Frustrating spins 1 on an 8-site fragment of the face-centred cubic lattice

All 8 sites have spin s = 1. H = Σ J Sᵢ·Sⱼ over 10 bonds:
J = 1 on 1–3, 2–6, 3–5, 3–8, 4–7, 5–7, 6–7
J = x on 1–5, 4–6, 5–8
As x rises from 0, bound the first point x* at which the ground state's total spin changes.

Bounds are rounded outwards (lower ones down, upper ones up), and the intercepts and slopes of the states' lines are rounded up. Percentages come from the printed bounds.

Write H = A + xB. For x ≤ 0, Lieb–Mattis applies to the sublattices {1,4,5,6,8} and {2,3,7}, of spins 5×1 = 5 and 3×1 = 3, so S = 2. Let E be the lowest energy with S = 2, and F that of the other 8 sectors. Certified diagonalization (<0.1 s) gives, at x = 0:
S | multiplets | energy ≥ | slope ⟨B⟩ ≤
0 | 91 | −8.279 | 0.288
1 | 232 | −8.963 | 1.803
2 | 280 | −9.457 | 2.651
3 | 238 | −8.780 | 2.593
4 | 154 | −7.211 | 2.806
5 | 76 | −4.532 | 2.795
The 3 sectors left out have energy ≥ −1.353.

Split B into solvable pieces, with S(…) summing spins:
  S₅·S(1,8) ≥ −1×(2 + 1) = −3
  S₄·S₆ ≥ −1×(1 + 1) = −2
So B ≥ −3 − 2 = −5. By Weyl, F ≥ −8.963 − 5x while E's state at x = 0 gives E ≤ −9.456 + 2.651x, so x* ≥ 0.493/7.651 ≥ 0.0644.

E and F are concave, so they lie above their chords and below their states' lines ⟨A⟩ + x⟨B⟩. The spin holds while one of E's lines is under F's chords, and has changed once one of F's lines is under E's chords. A coarse scan first finds the spin changed at x = 0.5, so start there.
x = 0.5: E ≥ −8.373 with line −8.851 + 0.96x, and F ≥ −8.69 (S = 0) with line −7.881 − 1.616x.
  −9.456 + 2.651x minus F's chord is −0.493 at 0 and 0.5595 at 0.5, so x* ≥ 0.5×0.493/1.0525 ≥ 0.23.
  −7.881 − 1.616x minus E's chord is 1.576 at 0 and −0.316 at 0.5, so x* ≤ 0.5×1.576/1.892 ≤ 0.42.
x = 0.3: E ≥ −8.714 with line −9.372 + 2.198x, and F ≥ −8.603 (S = 1) with line −8.748 + 0.485x.
  [0, 0.3] is safe: at worst, at 0.3, −8.712 < −8.603.
  −9.372 + 2.198x minus F's chord is −0.1096 at 0.3 and 0.417 at 0.5, so x* ≥ 0.3 + 0.2×0.1096/0.5266 ≥ 0.341.
  −8.748 + 0.485x minus E's chord is 0.1115 at 0.3 and −0.1325 at 0.5, so x* ≤ 0.3 + 0.2×0.1115/0.244 ≤ 0.392.
x = 0.42: E ≥ −8.479 with line −9.17 + 1.647x, and F ≥ −8.586 (S = 1) with line −8.498 − 0.207x.
  −9.372 + 2.198x minus F's chord is −0.1096 at 0.3 and 0.13716 at 0.42, so x* ≥ 0.3 + 0.12×0.1096/0.24676 ≥ 0.353.
  −8.498 − 0.207x minus E's chord is 0.1539 at 0.3 and −0.10594 at 0.42, so x* ≤ 0.3 + 0.12×0.1539/0.25984 ≤ 0.372.
x = 0.36: E ≥ −8.588 with line −9.2996 + 1.9768x, and F ≥ −8.5838 (S = 1) with line −8.6384 + 0.1521x.
  [0.3, 0.36] is safe: at worst, at 0.36, −8.587 < −8.584.
  −9.2996 + 1.9768x minus F's chord is −0.004152 at 0.36 and 0.116656 at 0.42, so x* ≥ 0.36 + 0.06×0.004152/0.120808 ≥ 0.3620.
  −8.6384 + 0.1521x minus E's chord is 0.004356 at 0.36 and −0.095518 at 0.42, so x* ≤ 0.36 + 0.06×0.004356/0.099874 ≤ 0.3627.

So 0.3620 ≤ x* ≤ 0.3627. The width is 0.19% of the lower end, and Weyl's bound reached 18% of that end. To first order in x, S = 0 would cross at (−8.279 + 9.457)/(2.651 − 0.288) ≈ 0.499. Classical spins start to cant near 0.333. Further diagonalization finds a ground state with S = 1 at x = 0.364; S = 0 at x = 0.5 and 1; S = 1 at x = 1.5, 2 and 3; S = 0 at x = 5 and 10.